Sums of squares for a spin-½ chain with XZ, X and Z terms

Each site n ∈ ℤ has a spin ½, with Pauli matrices Xₙ, Yₙ, Zₙ, and

H = Σₙ [−XₙZₙ₊₁ + 2 Xₙ − 0.25 Zₙ].

Bound the ground-state energy per site, e, by writing H as a constant plus squares.

Bounds are rounded outwards (lower ones down, upper ones up). Gaps come from the printed numbers.

Term by term, e ≥ −3.25. Anticommuting terms do better: (−X₁Z₂ + 2X₂)² = 5, which leaves −0.25Z₁, so e ≥ −0.25 − √5 ≥ −2.487.

A square A†A has a nonnegative mean, and a Pauli string's lies in [−1, 1]. Write ≃ for equality once summed over translates.
A = 8 + 7X₂ − Z₂ − 4X₁Z₂ has A†A = 130 + 8X₁ + 112X₂ − 16Z₂ − 64X₁Z₂ ≃ 130 + 120X₁ − 16Z₁ − 64X₁Z₂.
The summand of H is then ≃ 0.015625 A†A − 2.03125 + 0.125 X₁, so e ≥ −2.03125 − 0.125 = −2.15625.

A better choice:
B = 12 + 11X₂ − Z₃ − 4X₁Z₂ − X₂Z₃ has B†B = 283 + 266X₂ − 46Z₃ − 96X₁Z₂ − 46X₂Z₃ + 8X₁Z₂Z₃ ≃ 283 + 266X₁ − 46Z₁ − 142X₁Z₂ + 8X₁Z₂Z₃.
C = 11Z₃ − X₁Z₂ + 10X₂Z₃ − 4X₁Z₂Z₃ has C†C = 238 + 220X₂ + 8Z₃ − 88X₁Z₂ − 22X₁Z₂Z₃ ≃ 238 + 220X₁ + 8Z₁ − 88X₁Z₂ − 22X₁Z₂Z₃.
The summand of H is then ≃ 0.00579 B†B + 0.00203 C†C − 2.12171 + 0.01326 X₁ + 0.0001 Z₁ + 0.00082 X₁Z₂ − 0.00166 X₁Z₂Z₃, so e ≥ −2.12171 − 0.01326 − 0.0001 − 0.00082 − 0.00166 = −2.13755.

Matrix-product states of bond dimension χ give e ≤ −2.129228 (χ = 2) and −2.129229 (χ = 4 to 32). From its unrounded means, the best has ⟨B†B⟩ = 0.639 and ⟨C†C⟩ = 0.50. With their weights these contribute 0.00370 + 0.00102 = 0.00472 to its excess of about 0.00832 over −2.13755, and the leftover strings the rest. The best product state found has −2.119118, which puts the correlation energy at about 0.010111. Gaps to −2.129229 below are fractions of that.

A semidefinite program finds the best squares built from all strings, of limited length, in a window of sites, with leftover terms of H bounded by their size:

most factors | most sites spanned | window | strings | e ≥ | gap | time
1 | 1 | 4 | 13 | −2.1313 | 20% | 0.01 s
1 | 1 | 12 | 37 | −2.1312 | 19% | 0.03 s
2 | 2 | 4 | 40 | −2.129240 | 0.11% | 0.03 s
2 | 2 | 10 | 112 | −2.129231 | 0.020% | 0.3 s

So −2.129231 ≤ e ≤ −2.129229. The lower bound comes from the row (2, 2, 10), by a separate certificate that is not printed.

uncertified mean | best row's optimum | trial state
XₙZₙ₊₁ | 0.317 | 0.317
Xₙ | −0.945 | −0.945
Zₙ | −0.311 | −0.311
XₙZₙ₊₁Zₙ₊₂ | −0.035 | −0.035